Supersymmetric fermions on a graph of six sites and twelve bonds

Spinless fermions may not occupy both ends of a bond, and the bonds are 1–2, 1–3, 1–4, 2–3, 2–4, 2–5, 3–4, 3–5, 3–6, 4–5, 4–6, 5–6. Pᵢ projects on the states with all neighbours of i empty, and H = Σᵢ λᵢ²Pᵢ + Σ λᵢλⱼ(Pᵢc†ᵢcⱼPⱼ + h.c.), the second sum over bonds. Find the lowest eigenvalue E₀, and the particle numbers N at which it occurs, for
  (a) λ = (1, 3, 1, 1, 3, 1)
  (b) λ = (1, 1, 3, 3, 1, 1)
  (c) λ = (1, 1, 2, 2, 1, 2)
  (d) λ = (3, 3, 1, 1, 3, 3)

(a) Q = Σ λᵢcᵢPᵢ has Q² = 0 and QQ† + Q†Q = H. So H ≥ 0, and Q pairs every state of positive energy with one of the other parity. Counting configurations by N gives Witten's index 1 − 6 + 3 = −2, so E₀ = 0. With kets listing the occupied sites, created in ascending order, Q|i⟩ = λᵢ|∅⟩ and
  Q|15⟩ = −3|1⟩ + |5⟩; Q|16⟩ = −|1⟩ + |6⟩; Q|26⟩ = −|2⟩ + 3|6⟩
On N = 1 to 2, Q has the ranks 1, 3, whatever the λ, as rescaling each ket by the product of its λᵢ shows. A sector has as many zero-energy states as configurations, minus the ranks of Q into it and out of it. At N = 1 the number of zero-energy states is 6 − 1 − 3 = 2, such as −|3⟩ + |4⟩. On that state Q gives the coefficients −1 + 1 on |∅⟩, and Q† finds no free site. All these sums vanish. So E₀ = 0, and it occurs only at N = 1.

(b) Now
  Q|15⟩ = −|1⟩ + |5⟩; Q|16⟩ = −|1⟩ + |6⟩; Q|26⟩ = −|2⟩ + |6⟩
On N = 1 to 2, Q has the ranks 1, 3. At N = 1 the number of zero-energy states is 6 − 1 − 3 = 2, such as −|3⟩ + |4⟩. On that state Q gives the coefficients −3 + 3 on |∅⟩, and Q† finds no free site. All these sums vanish. So E₀ = 0, and it occurs only at N = 1.

(c) Now
  Q|15⟩ = −|1⟩ + |5⟩; Q|16⟩ = −2|1⟩ + |6⟩; Q|26⟩ = −2|2⟩ + |6⟩
On N = 1 to 2, Q has the ranks 1, 3. At N = 1 the number of zero-energy states is 6 − 1 − 3 = 2, such as −|3⟩ + |4⟩. On that state Q gives the coefficients −2 + 2 on |∅⟩, and Q† finds no free site. All these sums vanish. So E₀ = 0, and it occurs only at N = 1.

(d) Now
  Q|15⟩ = −3|1⟩ + 3|5⟩; Q|16⟩ = −3|1⟩ + 3|6⟩; Q|26⟩ = −3|2⟩ + 3|6⟩
On N = 1 to 2, Q has the ranks 1, 3. At N = 1 the number of zero-energy states is 6 − 1 − 3 = 2, such as −|3⟩ + |4⟩. On that state Q gives the coefficients −1 + 1 on |∅⟩, and Q† finds no free site. All these sums vanish. So E₀ = 0, and it occurs only at N = 1.